Closing an energy window from both sides: 8 electrons in 8 orbitals of adenine with its N1–H12 bond stretched to 1.40 Å

Adenine (C₅H₅N₅, SMILES Nc1ncnc2[nH]cnc12, with its heavy atoms numbered from the left), with its N1–H12 bond stretched from 1.00 to 1.40 Å. Bond lengths in Å: N5–C6 1.33; C6–N7 1.36; N9–C10 1.37; C2–C10, C6–C10 1.41. We keep 8 electrons in 8 localized RHF/6-31G orbitals, and freeze the other 62. Filled in the mean field: 1 = σ(C6–N7), 2 = σ(N9–C10), 3 = σ(C6–C10), 4 = π(C2–C10–C6). Empty: 5 = π*(N5–C6–C10), 6 = σ*(C6–N7), 7 = σ*(N9–C10), 8 = σ*(C6–C10).

H = Σ h_pq E_pq + ½ Σ (pq|rs)(E_pq E_rs − δ_qr E_ps), where E_pq = a_p†a_q + b_p†b_q, and a and b annihilate up and down electrons. Our bounds are for this finite model, defined by these rounded integrals, with h_pq = h_qp, (pq|rs) = (qp|rs) = (rs|pq) and all others zero. Repulsion integrals under 15 were replaced by their mean field. All energies are in millihartree.
h11 = −3735, h22 = −3824, h33 = −4146, h44 = −3085, h55 = −2749, h66 = −2586, h77 = −2686, h88 = −2947, h12 = −30, h13 = −162, h16 = −210, h17 = −21, h18 = −130, h23 = −143, h26 = 21, h27 = 293, h28 = 99, h36 = −74, h37 = 66, h38 = 88, h45 = −39, h67 = 68, h68 = −93, h78 = −68
(11|11) = 785, (11|22) = 266, (11|33) = 417, (11|44) = 297, (11|55) = 432, (11|66) = 707, (11|77) = 263, (11|88) = 420, (22|22) = 768, (22|33) = 411, (22|44) = 396, (22|55) = 318, (22|66) = 266, (22|77) = 705, (22|88) = 428, (33|33) = 744, (33|44) = 456, (33|55) = 464, (33|66) = 453, (33|77) = 434, (33|88) = 667, (44|44) = 412, (44|55) = 361, (44|66) = 311, (44|77) = 405, (44|88) = 447, (55|55) = 448, (55|66) = 457, (55|77) = 327, (55|88) = 466, (66|66) = 697, (66|77) = 267, (66|88) = 456, (77|77) = 700, (77|88) = 453, (88|88) = 653
(15|15) = 17, (16|16) = 170, (18|18) = 15, (24|24) = 23, (27|27) = 173, (28|28) = 17, (34|34) = 44, (35|35) = 22, (36|36) = 21, (37|37) = 19, (38|38) = 151, (45|45) = 75, (47|47) = 18, (48|48) = 21, (56|56) = 30, (58|58) = 30, (68|68) = 26, (78|78) = 26
(11|13) = 18, (11|16) = −50, (11|17) = 21, (11|27) = −17, (11|28) = −19, (11|36) = 37, (11|38) = 88, (11|45) = −77, (11|68) = 17, (11|78) = 20, (22|18) = 19, (22|23) = 16, (22|26) = −21, (22|27) = 41, (22|37) = −33, (22|38) = −90, (22|45) = 75, (22|68) = 22, (33|16) = 88, (33|18) = 30, (33|27) = −89, (33|28) = −30, (33|68) = 18, (33|78) = 15, (44|16) = 42, (44|18) = 16, (44|27) = −69, (44|38) = −42, (44|45) = 42, (55|16) = 61, (55|27) = −46, (55|28) = −15, (55|38) = 50, (55|45) = −44, (66|17) = 18, (66|27) = −22, (66|28) = −21, (66|36) = 26, (66|38) = 105, (66|45) = −85, (66|78) = 20, (77|16) = 17, (77|18) = 20, (77|26) = −18, (77|27) = 27, (77|37) = −25, (77|38) = −101, (77|45) = 79, (77|68) = 21, (88|16) = 91, (88|18) = 23, (88|27) = −95, (88|28) = −21
(15|56) = 16, (16|38) = 38, (16|45) = −27, (18|68) = 17, (24|47) = −16, (24|57) = −15, (27|38) = 38, (27|45) = −32, (28|78) = −18, (34|58) = −32, (35|48) = −17, (36|68) = 20, (37|78) = −18, (38|45) = −81

We want a narrow window on the energy E of the lowest singlet. Is the lower bound or the trial state more at fault? The variational 2-RDM (two-electron reduced density matrix) lower bound, or bootstrap, is a semidefinite program. Its unknowns are the one- and two-body moments (expectation values), and it minimizes ⟨H⟩ under conditions that the true state meets. The moments that it finds, the minimizer, need not be those of any state. They can be taken real, and averaged over spin rotations and the changes of orbitals' signs that leave H unchanged. We start with the sum rules ⟨N⟩ = 8, ⟨E_pq N⟩ = 8⟨E_pq⟩ and ⟨S²⟩ = 0, and with ⟨O†O⟩ ≥ 0 for every O that removes two electrons (the P condition), adds two (Q) or moves one (G). At each step we try further conditions, going on to larger ones, up to a limit, if none gains much. We shortlist them by their results, and from that list keep the cheapest that gains at least three quarters as much as the best. We then try some larger trial states, and take the smallest that would gain more than that condition did. As if full CI were out of reach, we allow at most 1499 coefficients.

For orbital 1, say, α1 = a1†a1, β1 = b1†b1, α1′ = 1 − α1, n1 = E11, m1 = 2 − n1, S1 is its spin, and s1 and d1 project on single and double occupation. A configuration lists the number of electrons in each orbital. The upper bound comes from a cheap configuration-interaction (CI) trial state, here CI in the configurations 22220000, 20220020, 02220200, 22111001, 22020002, 22202000 and 21211010, at −18083.673. Its main configurations, with their weights rounded down, are 22220000 97.6%, 20220020 0.52%, 22111001 0.50%, 02220200 0.48%, 22202000 0.36%, 22020002 0.35%. We start from the minimizer's likeliest configuration, and add others, now and later, in order of their gains in perturbation theory. Numbers are computed in floating point unless they are called proved. Proved bounds are rounded outwards. Unproved energies and gains can be off by 1 in their last digit, as we round them so that they add up. Working uses the printed numbers, an expectation value given without working uses the unrounded moments, and a 0 may be a small number rounded.

Step 1. P, Q and G give −18093.996, which leaves a gap of 10.323. We show a few of the moments, rounded, in units of 10⁻⁴. We mostly pick ones that differ a lot from the trial state's, or that a test below depends on.
moment | meaning | trial state | minimizer
d7 | σ*(N9–C10) doubly occupied | 52 | 64
m4 | holes in π(C2–C10–C6) | 132 | 208
n5 | electrons in π*(N5–C6–C10) | 132 | 207
m1n5 | holes in σ(C6–N7) times electrons in π*(N5–C6–C10) | 0 | 86
m1n6 | holes in σ(C6–N7) times electrons in σ*(C6–N7) | 193 | 233
S1·S7 | spin correlation of σ(C6–N7) and σ*(N9–C10) | 0 | 4
E61E83 | electrons from σ(C6–N7) to σ*(C6–N7) and from σ(C6–C10) to σ*(C6–C10) | 0 | −492
Against the trial state, the minimizer changes the terms of H that move no electrons by +13.80. Among the others, it saves most on moving two electrons from σ(C6–N7) and σ(C6–C10) to σ*(C6–N7) and σ*(C6–C10) (−3.74), then two electrons from σ(N9–C10) and σ(C6–C10) to σ*(N9–C10) and σ*(C6–C10) (−3.70), then two electrons from σ(C6–C10) and π(C2–C10–C6) to π*(N5–C6–C10) and σ*(C6–C10) (−2.78).
With K = n5 + n6 + n7 + n8 electrons excited, ⟨K(K − 1)⟩/⟨K⟩ would be 1 for double excitations alone. It is 1.00 in the trial state and 1.98 in the minimizer, whose excitations come in larger bunches.

Erdahl's T1 condition is ⟨O†O + OO†⟩ ≥ 0 for any sum O of products of three annihilators. The three-body terms cancel. T2 is like T1, but for products of a creator followed by two annihilators. The negative eigenvalues of the whole T1 matrix, over spin orbitals, add up to −1120 in those units, with most weight on products of the orbitals 247 (7%), 156 (7%), 358 (3%) and 348 (3%). Those of T2 add up to −5346, led by 5†27 (2%), 4†16 (2%), 8†27 (2%) and 3†16 (2%).

To find the numbered tests, we scan thousands of simple inequalities at the minimizer, and pick a few that it breaks, favouring short ones with a large estimated gain.

(1) X = α5 + α6 − α1′ takes integer values, so X(X − 1) ≥ 0.
⟨½X(X − 1)⟩ = ⟨α1′ − α1′α5 − α1′α6 + α5α6⟩ = 60 − 23 − 60 + 14 = −9, which is impossible. The trial state gives 0.

(2) W = S2·S7 − S1·S7 vanishes unless σ*(N9–C10) has an unpaired electron. If only orbital 2 has one too, W ≥ −¾, and if only 1 has, W ≥ −¼. If both have, W is 0 in the quartet and ±½√3 in the doublets. So, rounding down, W ≥ −⅞ s7.
⟨⅞ s7 + S2·S7 − S1·S7⟩ = ⅞(8) + (−6) − 4 = −3, which is impossible. The trial state gives 1.

Three sets in braces give the orbitals for each of O's three factors. Doublet or quartet limits O to that spin. We can ask that a few orbitals have a positive reduced density matrix, with only the electron numbers and spins that the other orbitals can complete. Its higher moments are new unknowns, shared with any other condition on those orbitals.
A condition's cost is its number of Lagrange multipliers: one for an equation or inequality, and r(r + 1)/2 for each spin block with r rows, which makes 6304 for P, Q and G. Its least eigenvalue is that of its matrix at the current minimizer, in the moments' units, with a row for each distinct product of operators. Its gain is the rise in the bound when we add it and solve again. A density matrix has a row for each allowed state. Higher moments are chosen to make the least eigenvalue as large as possible, even where kept conditions share them.
To search for good orbitals for a type of condition, we estimate the gains of many choices, solve with up to three of the most promising, and list the best. Other candidates may just take the orbitals of a numbered test. In all we solve with 7 conditions, and list 5.
condition | cost | least eigenvalue | gain
(1) alone | 1 | – | 0.143
density matrix of {1,2,7} | 105 | −0.27 | 0.014
density matrices of {1,3,6} and {2,7,8} | 210 | −1.2 | 0.668
quartet T2 on {2,5,7,8}†{2,4,7,8}{3,4,7,8} | 820 | −12 | 0.616
T1 on {7,8}{2,3,4,7}{4,5,7,8} | 885 | −14 | 0.861
We keep the density matrices of {1,3,6} and {2,7,8}, and the gap falls to 9.655.

We can also lower the upper bound. The trial state has 9 coefficients, one for each spin-adapted configuration, and we try some with more.
trial state | coefficients | fall in energy
the same CI with 12120101, 21120011, 12211100 and 22211000 added | 16 | 3.937
the same CI with 12120101, 21120011, 12211100, 22211000, 22022000, 22102001, 22200002 and 22002002 added | 20 | 4.754
CISDT (up to three electrons moved from 22220000) | 569 | 5.821
CISDTQ (up to four electrons moved from 22220000) | 1195 | 7.091
We move to the same CI with 12120101, 21120011, 12211100 and 22211000 added, at −18087.610, and the gap falls to 5.718.

Step 2.
moment | meaning | trial state | minimizer
m1m4 | holes in σ(C6–N7) times holes in π(C2–C10–C6) | 4 | 109
m1n5 | holes in σ(C6–N7) times electrons in π*(N5–C6–C10) | 4 | 90
m1n6 | holes in σ(C6–N7) times electrons in σ*(C6–N7) | 195 | 224
n5n7 | electrons in π*(N5–C6–C10) times electrons in σ*(N9–C10) | 7 | 109
E83E54 | electrons from σ(C6–C10) to σ*(C6–C10) and from π(C2–C10–C6) to π*(N5–C6–C10) | 1328 | 1481
⟨K(K − 1)⟩/⟨K⟩ is 1.85, against 0.98 in the trial state.

The negative eigenvalues of T1 add up to −987, led by 247 (10%), 156 (10%), 456 (4%) and 458 (4%). Those of T2 add up to −4116, led by 5†27 (3%), 4†16 (3%), 5†45 (2%) and 4†45 (2%).

(3) X = α5 + α6 + β6 − α1′ − β1′ takes integer values, so X(X − 1) ≥ 0.
⟨½X(X − 1)⟩ = ⟨α1′ + β1′ + α1′β1′ − α1′α5 − β1′α5 − α1′α6 − β1′α6 − α1′β6 − β1′β6 + α5α6 + α5β6 + α6β6⟩ = 60 + 60 + 55 − 24 − 21 − 58 − 54 − 54 − 58 + 10 + 8 + 56 = −20, which is impossible. The trial state gives 0.

We solve with 8 conditions, and list 6.
condition | cost | least eigenvalue | gain
(3) alone | 1 | – | 0.235
density matrix of {1,5,6} | 105 | −0.86 | 0.370
quartet T2 on {4,6,8}†{1,5,6}{4,5,6} | 171 | −11 | 0.227
density matrices of {1,4,6}, {2,3,7}, {2,5,7} and {3,7,8} | 420 | −1.9 | 0.665
T1 on {7,8}{2,3,4,7}{4,5,7,8} | 885 | −15 | 0.711
T1 on {5,8}{1,3,4,5,6}{1,3,4,5,6} | 1171 | −15 | 0.659
We keep the density matrices of {1,4,6}, {2,3,7}, {2,5,7} and {3,7,8}, and the gap falls to 5.053.

trial state | coefficients | fall in energy
the same CI with 22022000 and 22200002 added | 18 | 0.480
the same CI with 22022000, 22200002, 22102001 and 22002002 added | 20 | 0.817
CISD (up to two electrons moved from 22220000) | 153 | 1.621
multireference CISD (up to two electrons moved from 22220000, 20220020 or 22111001) | 606 | 2.910
We move to the same CI with 22022000, 22200002, 22102001 and 22002002 added, at −18088.427, and the gap falls to 4.236.

Step 3. The unit is now 10⁻⁵.
moment | meaning | trial state | minimizer
m4 | holes in π(C2–C10–C6) | 1587 | 2000
m1n5 | holes in σ(C6–N7) times electrons in π*(N5–C6–C10) | 41 | 427
m1n6 | holes in σ(C6–N7) times electrons in σ*(C6–N7) | 1945 | 2206
m4n7 | holes in π(C2–C10–C6) times electrons in σ*(N9–C10) | 70 | 556
E83E54 | electrons from σ(C6–C10) to σ*(C6–C10) and from π(C2–C10–C6) to π*(N5–C6–C10) | 13610 | 14848
Against the trial state, the minimizer changes the terms of H that move no electrons by +9.14. Among the others, it saves most on moving two electrons from σ(C6–C10) and π(C2–C10–C6) to π*(N5–C6–C10) and σ*(C6–C10) (−2.16), then a pair from σ(N9–C10) to σ*(N9–C10) (−1.48), then a pair from σ(C6–N7) to σ*(C6–N7) (−1.36).
⟨K(K − 1)⟩/⟨K⟩ is 1.49, against 1.00 in the trial state.

The negative eigenvalues of T1 add up to −6196, led by 458 (6%), 156 (5%), 247 (5%) and 126 (5%). Those of T2 add up to −24193, led by 5†38 (2%), 4†45 (2%), 8†16 (2%) and 4†38 (2%).

(4) This tests the amplitude for moving an electron from σ*(N9–C10) to σ*(C6–C10) with the T2 operators u = a7†a1a6 and v = a8†a1a6, writing (u,v) for ⟨u†v + vu†⟩.
(u,u) = ⟨α1α6α7′ + α1′α6′α7⟩ = ⟨α6 − α1′α6 + α1′α7 − α6α7⟩ = 599 − 576 + 39 − 82 = −20, which is already impossible
(v,v) = ⟨α1α6α8′ + α1′α6′α8⟩ = ⟨α6 − α1′α6 + α1′α8 − α6α8⟩ = 599 − 576 + 61 − 82 = 2
(u,v) = ⟨a8†a7α1′ − a8†a7α6⟩ = 14 − (−44) = 58
For O = u − v, (O,O) = −20 + 2 − 2(58) = −134, which is impossible. The trial state gives 0.

(5) X = β5 + α6 − α1′ takes integer values, so X(X − 1) ≥ 0.
⟨½X(X − 1)⟩ = ⟨α1′ − α1′β5 − α1′α6 + β5α6⟩ = 602 − 106 − 576 + 62 = −18, which is impossible. The trial state gives 0.

Braces limit O to some orbitals.
We solve with 17 conditions, and list 9. From a long list like this one we also drop some at random, but never the best of all.
condition | cost | least eigenvalue | gain
(4) with any coefficients | 3 | −68 | 0.065
density matrix of {1,5,6} | 105 | −1.6 | 0.045
(5) for every choice of orbitals | 168 | – | 0.022
T1 on {7,8}{2,3,4,7}{4,5,7,8} | 885 | −87 | 0.291
density matrix of {1,6,7,8} | 945 | −2.2 | 0.228
doublet T1 on {1,3,4}{4,5,8}{1,3,6,8} | 1225 | −115 | 0.332
quartet T2 on {1,3,4,5,6,7,8}†{1,4,5,8}{3,4,5,8} | 2485 | −126 | 0.462
T1 on {1,3,4,5,6,8} | 2695 | −127 | 0.576
T1 on {1,3,4,5}{1,3,5,8}{3,5,6,7,8} | 3786 | −138 | 0.606
The last addition has cut the gain of the density matrix of {1,5,6} from 0.370 to 0.045. We keep quartet T2 on {1,3,4,5,6,7,8}†{1,4,5,8}{3,4,5,8}, and the gap falls to 3.774.

trial state | coefficients | fall in energy
the same CI with 20111021, 02111201, 22200020, 22020200, 00220220, 20020022, 12120200 and 02222000 added | 30 | 1.031
CI with a fixed number of electrons in each group of orbitals (2 in {1,6}, 2 in {2,7}, 2 in {3,8}, 2 in {4,5}) | 150 | 0.676
multireference CISD (up to two electrons moved from 22220000 or 22111001) | 508 | 1.718
CISDT (up to three electrons moved from 22220000) | 569 | 1.067
We move to the same CI with 20111021, 02111201, 22200020, 22020200, 00220220, 20020022, 12120200 and 02222000 added, at −18089.458, and the gap falls to 2.743.

Step 4. The unit is now 10⁻⁴.
moment | meaning | trial state | minimizer
n5 | electrons in π*(N5–C6–C10) | 162 | 192
m4n7 | holes in π(C2–C10–C6) times electrons in σ*(N9–C10) | 11 | 53
n6n7 | electrons in σ*(C6–N7) times electrons in σ*(N9–C10) | 1 | 25
E76 | an electron from σ*(C6–N7) to σ*(N9–C10) | 0 | −18
E83E54 | electrons from σ(C6–C10) to σ*(C6–C10) and from π(C2–C10–C6) to π*(N5–C6–C10) | 1397 | 1456
⟨K(K − 1)⟩/⟨K⟩ is 1.33, against 1.02 in the trial state.

The negative eigenvalues of T1 add up to −373, led by 126 (9%), 247 (8%), 457 (6%) and 267 (5%). Those of T2 add up to −1386, led by 7†16 (3%), 5†27 (3%), 7†27 (2%) and 8†27 (2%).

(6) This tests the amplitude for moving an electron from σ*(C6–N7) to σ*(N9–C10) with the T2 operators u = b7†a1a6, v = b7†a1a7 and w = b2†a1a2.
(u,u) = ⟨α1α6β7′ + α1′α6′β7⟩ = ⟨α6 − α1′α6 + α1′β7 − α6β7⟩ = 59 − 57 + 1 − 6 = −3, which is already impossible
(v,v) = ⟨α1α7β7′ + α1′α7′β7⟩ = ⟨α7 − α1′α7 + α1′β7 − α7β7⟩ = 68 − 3 + 1 − 60 = 6
(w,w) = ⟨α1α2β2′ + α1′α2′β2⟩ = ⟨β2′ + α1′α2′ − α1′β2′ − α2′β2′⟩ = 67 + 4 − 2 − 58 = 11
(u,v) = ⟨a7†a6 − a7†a6α1′ − a7†a6β7⟩ = −9 − (−2) − (−1) = −6
(u,w) = ⟨−a2†b7†b2a6⟩ = 0
(v,w) = ⟨−a2†b7†b2a7⟩ = −7
For O = 3u + 2v + w, (O,O) = 9(−3) + 4(6) + 11 + 12(−6) + 6(0) + 4(−7) = −92, which is impossible. The trial state gives 13.3.

T2′ extends T2 by letting each of its two squares add its own single annihilators, on any of the same orbitals, to O.
We solve with 17 conditions, and list 9.
condition | cost | least eigenvalue | gain
(6) alone | 1 | – | 0.050
density matrix of {1,2,6,7} | 945 | −0.17 | 0.131
T1 on {2,3}{1,4,7}{2,3,6,7,8} | 1271 | −7.7 | 0.118
quartet T2 on {2,3,5,7,8}†{1,4,6,7}{2,4,6,7} | 1275 | −7.7 | 0.131
T1 on {1,3,4,5}{1,3,5,8}{3,5,6,7,8} | 3786 | −5.7 | 0.214
doublet T1 on {2,3}{3,4,5,6,7,8}{1,2,3,5,6,7,8} | 4371 | −8.4 | 0.269
quartet T2 on {2,3,5,7}†{1,3,4,5,6,7,8}{2,3,4,5,6,7,8} | 6328 | −8.1 | 0.271
T1 on {1,2,3,4,6,7,8} | 6958 | −8.6 | 0.424
T2′ on {2,5,6,7,8}†{2,6,7}{1,4,5,7} | 9925 | −11 | 0.159
We keep T1 on {1,2,3,4,6,7,8}, and the gap falls to 2.319.

trial state | coefficients | fall in energy
the same CI with 02020202, 22020020, 20202020, 21120020, 02202200, 12211001, 20220002 and 21011012 added | 40 | 0.664
CI with no singly occupied orbital (DOCI) | 70 | −15.257
CISDT (up to three electrons moved from 22220000) | 569 | 0.036
CISDTQ (up to four electrons moved from 22220000) | 1195 | 1.306
We move to the same CI with 02020202, 22020020, 20202020, 21120020, 02202200, 12211001, 20220002 and 21011012 added, at −18090.122, and the gap falls to 1.655.

We stop here, at our limit of four steps.

These four additions cost 10073. Leaving out each addition in turn would lose 0.053, 0.133, 0.291 and 0.424. For comparison, with the last trial state, P, Q and G would leave 1.374 with all of T1 at a cost of 15792, or 0.747 with all of T2′ at a cost of 164856.

For the conditions that we kept, the Lagrange multipliers write H as a constant plus terms with nonnegative expectation values (a sum-of-squares certificate, too long to print). Rounding them and the trial state, checking in exact arithmetic and rounding the result outwards proves −18091.777 ≤ E ≤ −18090.121.
Evaluating the certificate in the trial state shows where the remaining gap is, rounded so as to add up: 0.088 in P, 0.092 in Q, 0.883 in G, 0.040 in the density matrices of {1,3,6} and {2,7,8}, 0.090 in the density matrices of {1,4,6}, {2,3,7}, {2,5,7} and {3,7,8}, 0.159 in quartet T2 on {1,3,4,5,6,7,8}†{1,4,5,8}{3,4,5,8} and 0.303 in T1 on {1,2,3,4,6,7,8}. Full CI, which is affordable here, gives −18090.783, so 0.661 of the gap is the trial state's own error.